Self-gravitating matter in 3D: 29 fermions with 8, 7, 7 and 7 in four internal states

In the 3D continuum, with ħ = G = m = 1, 29 fermions with 8, 7, 7 and 7 in four internal states have H = Σ pᵢ²/2 − Σ 1/rᵢⱼ, with 406 pairs. Bound the lowest energy E at zero total momentum.

Final and intermediate bounds are rounded outwards (lower ones down, upper ones up). Gaps come from the printed bounds.

1. Pairs. Since Σ pᵢ² = Σ (pᵢ − pⱼ)²/29, H is 2/29 of a sum over pairs of −∇² − 29/(2r), whose lowest even and odd levels are −841/16 and −841/64. Ignoring the Pauli principle, E ≥ −28·(841/16) = −5887/4 ≥ −1471.8.
The swaps of internal states sum to at least the total content (column − row) of the Young diagram with rows 8, 7, 7, 7, which is 28 + 14 + 7 + 0 = 49. So on average at least 455/2 pairs are odd in space, and E ≥ −(2/29)((357/2)(841/16) + (455/2)(841/64)) = −54607/64 ≥ −853.3.

2. Each particle as a nucleus. Following Lévy-Leblond, H = Σᵢ Σⱼ (pⱼ²/56 − 1/(2rᵢⱼ)) over j ≠ i. For each i the other 28 are independent fermions with levels −7/(2n²), where n = 1, 2, 3, … has 1, 4, 9, … orbitals.
For 29 choices of i they fill the shells as 4, 16, 8, and Σ 1/n² = 4 + 16/4 + 8/9 = 80/9.
So E ≥ −(7/2)·(29·(80/9)) = −8120/9 ≥ −902.3.

3. A determinant. Fill the unit oscillator's orbitals, labelled by Cartesian quanta: (0,0,0) (1,0,0) (0,1,0) (0,0,1) (2,0,0) (1,1,0) (1,0,1) (0,2,0) for one internal state; (0,0,0) (1,0,0) (0,1,0) (0,0,1) (2,0,0) (1,1,0) (0,2,0) for three internal states. The pair distribution follows from the form factors ⟨a|e^(ik·r)|b⟩, quoted without e^(−x/2), where x = k²/2. Each mode contributes the Laguerre polynomial Lₙ(y) on the diagonal, and the squared modulus (m!/n!)y^(n−m)[Lₘ^(n−m)(y)]² between m < n quanta, with y half the square of that component of k.
Averaged over directions, the square of the diagonal form factors' sum is 841 − 2204x/3 + 238x² − 1164x³/35 + 547x⁴/315.
Exchange removes the sum of all squared moduli, 8 + 49x²/15 − 18x³/35 + 43x⁴/315 (one internal state) and 7 + 2.6x² − 8x³/21 + 32x⁴/315 (each of three internal states).
Halving the rest, Σ⟨e^(ik·rᵢⱼ)⟩ = (406 − 1102x/3 + 1702x²/15 − 15.8x³ + 68x⁴/105)e^(−x). By Fourier transformation, xʲe^(−x) adds to ⟨rˢ⟩ the Gaussian's value times (−s/2)(1 − s/2)…(j − 1 − s/2).
In Σ⟨1/rᵢⱼ⟩ the powers of x count as 1, 1/2, 3/4, 15/8, … times √(2/π), which gives (406 − 551/3 + 85.1 − 237/8 + 17/4)·√(2/π) ≥ 225.04.
No particle can lose a quantum, so the centre of mass is in its ground state, and the relative motion has the oscillator energy 38 + 42 = 80, half of it kinetic.
The best dilation gives E ≤ −225.04²/160 ≤ −316.5. Jensen's inequality with Σ⟨rᵢⱼ²⟩ = 2320 would have given only −406³/(2320·160) ≤ −180.2.

Result: −853.3 ≤ E ≤ −316.5. Relative to the trial state's total binding, 316.5, the gaps are 365% (pairs), 170% (even and odd pairs) and 185% (Lévy-Leblond). As bosons in one Gaussian, the 29 would reach −(406·√(2/π))²/84 ≤ −1249.2, so the Pauli principle costs at least 395.9.

Second case. With ħ = G = m = 1, 29 fermions with 5, 5, 5, 5, 5 and 4 in six internal states have H = Σ pᵢ²/2 − Σ 1/rᵢⱼ, with 406 pairs.

1. Pairs. Since Σ pᵢ² = Σ (pᵢ − pⱼ)²/29, H is 2/29 of a sum over pairs of −∇² − 29/(2r), whose lowest even and odd levels are −841/16 and −841/64. Ignoring the Pauli principle, E ≥ −28·(841/16) = −5887/4 ≥ −1472.
The swaps of internal states sum to at least the total content (column − row) of the Young diagram with rows 5, 5, 5, 5, 5, 4, which is 10 + 5 + 0 − 5 − 10 − 14 = −14. So on average at least 196 pairs are odd in space, and E ≥ −(2/29)(210·(841/16) + 196·(841/64)) = −7511/8 ≥ −939.

2. Each particle as a nucleus. Following Lévy-Leblond, H = Σᵢ Σⱼ (pⱼ²/56 − 1/(2rᵢⱼ)) over j ≠ i. For each i the other 28 are independent fermions with levels −7/(2n²), where n = 1, 2, 3, … has 1, 4, 9, … orbitals.
For 29 choices of i they fill the shells as 6, 22, and Σ 1/n² = 6 + 22/4 = 23/2.
So E ≥ −(7/2)·(29·(23/2)) = −4669/4 ≥ −1168.

3. A determinant. Fill the unit oscillator's orbitals, labelled by Cartesian quanta: (0,0,0) (1,0,0) (0,1,0) (0,0,1) (2,0,0) for five internal states; (0,0,0) (1,0,0) (0,1,0) (0,0,1) for one internal state. The squared form factors between different orbitals average to x/3 for (0,0,0)(1,0,0), (0,0,0)(0,1,0), (0,0,0)(0,0,1); x²/10 for (0,0,0)(2,0,0); x²/15 for (1,0,0)(0,1,0), (1,0,0)(0,0,1), (0,1,0)(0,0,1); 2x/3 − 0.4x² + x³/14 for (1,0,0)(2,0,0); x³/70 for (0,1,0)(2,0,0), (0,0,1)(2,0,0).
Averaged over directions, the square of the diagonal form factors' sum is 841 − 1624x/3 + 125x² − 92x³/7 + 25x⁴/36.
Exchange removes the sum of all squared moduli, 5 + 1.4x² − 3x³/35 + x⁴/36 (each of five internal states) and 4 + x² (one internal state).
Halving the rest, Σ⟨e^(ik·rᵢⱼ)⟩ = (406 − 812x/3 + 117x²/2 − 89x³/14 + 5x⁴/18)e^(−x).
In Σ⟨1/rᵢⱼ⟩ the powers of x count as 1, 1/2, 3/4, 15/8, … times √(2/π), which gives (406 − 406/3 + 351/8 − 1335/112 + 175/96)·√(2/π) ≥ 242.91.
No particle can lose a quantum, so the centre of mass is in its ground state, and the relative motion has the oscillator energy 28 + 42 = 70, half of it kinetic.
The best dilation gives E ≤ −242.91²/140 ≤ −421. Jensen's inequality with Σ⟨rᵢⱼ²⟩ = 2030 would have given only −406³/(2030·140) ≤ −235.

Result: −939 ≤ E ≤ −421. Relative to the trial state's total binding, 421, the gaps are 250% (pairs), 123% (even and odd pairs) and 177% (Lévy-Leblond). As bosons in one Gaussian, the 29 would reach −(406·√(2/π))²/84 ≤ −1249, so the Pauli principle costs at least 310.